Moment hierarchy for a compass-type model on a bond-depleted checkerboard lattice, K = (−0.2, −1)

Spins 1/2 with Pauli matrices σ = (X, Y, Z) sit on an infinite checkerboard lattice with 1/2 of its bonds removed. Its 2D cell has four sites (A1, A2, B1, B2), and B1(−1,1) is B1 shifted by (−1,1) cells. Each cell's six bonds form two symmetry classes:
class 1, K₁ = −0.2: x-bonds A1–B2, A2–B1(−1,1); y-bonds A1–B2(−1,−1), A2–B1 (making chains)
class 2, K₂ = −1: z-bonds A1–A2, A1–A2(0,−1) (making chains)
H = Σ K σᵞᵢσᵞⱼ counts each bond once. Here γ is the bond's own axis. Bound the ground-state energy per site, e.

Bounds and proved ranges are rounded outwards (lower ends down, upper ends up), and a tiny safety margin can shift even round values. Gaps and percentages come from the printed numbers.

Let k₁, k₂ be the means of ⟨σᵞσᵞ⟩ over each class. Then e = −0.2 k₁ − 0.5 k₂. A symmetry that permutes the bonds' axes permutes X, Y and Z with them, by a rotation that includes time reversal if the permutation is odd. Squares give a first bound. Products are symmetrized, so that anticommuting strings cancel, and a string outside H is bounded by ±1.
Call A1 site 0 and B2, B2(−1,−1), A2, A2(0,−1) sites 1 to 4, with T₁ = X₀X₁+Y₀Y₂ and T₂ = Z₀Z₃+Z₀Z₄. For V = −2.1 + 0.4 T₁ + T₂,
  0 ≤ V² = 4.41 − 1.68 T₁ − 4.2 T₂ + 0.16 T₁² + 0.8 T₁T₂ + T₂².
On average T₁ = 2k₁, T₂ = 2k₂, T₁² = 2, T₁T₂ = 0 and T₂² ≤ 4, so −3.36 k₁ − 8.4 k₂ ≥ −8.73.
Multiplying by 5/84 gives e ≥ −0.5197.

Any state bounds e from above. These repeat a unit along the given cell vectors, perhaps with commuting or disjoint gates on top, so that interval arithmetic can evaluate them on the infinite lattice.
optimized unit | repeated by | e ≤
four unentangled spins | (1,0) (0,1) | −0.505 + 10⁻⁶
four spins with 6 commuting gates exp(−iθSᶻSᶻ), one a bond, in local axes | (1,0) (0,1) | −0.5099
one 16-site and four 1-site clusters | (2,−3) (1,1) | −0.5079
one 16-site and four 1-site clusters joined by four 4-site gates | (2,−3) (1,1) | −0.5099

The matrix ⟨P†Q⟩ over any list of operators is positive semidefinite in every state. A ground state averaged over symmetries keeps its energy, so entries can be equated under translations and 4 point operations, and many vanish or coincide by spin symmetries and time reversal. Optimizing over the remaining entries, or moments, is a semidefinite program, whose dual certificate is verified in interval arithmetic. Lists are centred on A1 and B1, with 1 included, and reach is the sum of an operator's sites' distances from the centre, in bonds. For example, with A1, B2, B2(−1,−1), A2 as sites 0 to 3, the matrix's real part includes
P \ Q | X₀ | X₁ | iY₀Z₃ | iZ₀Y₂
X₀ | 1 | k₁ | −k₂ | k₁
X₁ | k₁ | 1 | 0 | 0
iY₀Z₃ | −k₂ | 0 | 1 | 0
iZ₀Y₂ | k₁ | 0 | 0 | 1

rung | operators added (how many at each centre) | moments | e ≥ | relative gap to −0.5099 | uncertified k₁, k₂ | seconds
1 | X, Y, Z to reach 1 (15+9); H's own bond strings to reach 1 (4+2) | 3 | −0.5197 | 1.9% | 0.19, 0.96 | <0.1
2 | X, Y, Z to reach 8 (717+687); H's own bond strings to reach 13 (228+222) | 864 | −0.5197 | 1.9% | 0.19, 0.96 | 4
3 | other Pauli strings on bonds to reach 15 (2560+2368) | 912 | −0.5125 | 0.51% | 0.12, 0.98 | 4
4 | products of spins two steps apart to reach 6 (864+621) | 1209 | −0.5114 | 0.29% | 0.12, 0.98 | 6
5 | three-spin products to reach 5 (540+351) | 1328 | −0.5102 | 0.059% | 0.10, 0.98 | 8
6 | H's own bond strings to reach 15 (320+296); products of spins two steps apart to reach 14 (5652+5337); three-spin products to reach 11 (3402+2349) | 3076 | −0.5102 | 0.059% | 0.10, 0.98 | 71
Three-spin products live on connected triples.

Starting from rung 5's −0.5102, each group of operators is either dropped or extended by one shell, and the extensions' gains were used to choose rung 6:
operators | e ≥ if dropped | next reach (how many) | moments | e ≥ if extended
X, Y, Z | −0.5102 | not run | – | –
H's own bond strings | −0.5103 | 15 (320+296) | 1677 | −0.5102
other Pauli strings on bonds | −0.5102 | not run | – | –
products of spins two steps apart | −0.5102 | 8 (1656+1359) | 1414 | −0.5102
three-spin products | −0.5114 | 6 (972+729) | 1627 | −0.5102

Rung 5 raises the −0.5197 worked out above to −0.5102, with a separate certificate that isn't printed. So −0.5102 ≤ e ≤ −0.5099. Diagonalizing 16 sites with periods (2,0) (0,2) gives an uncertified −0.5103, which the lower bound rules out for the infinite lattice. Minimizing and maximizing a mean under rung 5 and e ≤ −0.5099 bounds it too.
symmetry-averaged mean | rung 6, uncertified | best trial state | proved range
k₁ | 0.102 | 0.100 | 0.086 to 0.119
k₂ | 0.979 | 0.980 | 0.972 to 0.986

At other values of K₁, rung 5 and a state with commuting gates, its repeating unit and angles chosen afresh for each row, give these bounds, beside the rung's uncertified means:
K₁ | e ≥ | e ≤ | relative gap | k₁ | k₂
−0.8 | −0.6834 | −0.6518 | 4.8% | 0.47 | 0.62
−0.6 | −0.5999 | −0.5872 | 2.2% | 0.36 | 0.77
−0.4 | −0.5421 | −0.5394 | 0.50% | 0.22 | 0.91
0 | −0.5001 | −0.4999 | 0.040% | 0.00 | 1.00
0.2 | −0.5102 | −0.5099 | 0.059% | −0.10 | 0.98
0.6 | −0.5999 | −0.5872 | 2.2% | −0.36 | 0.77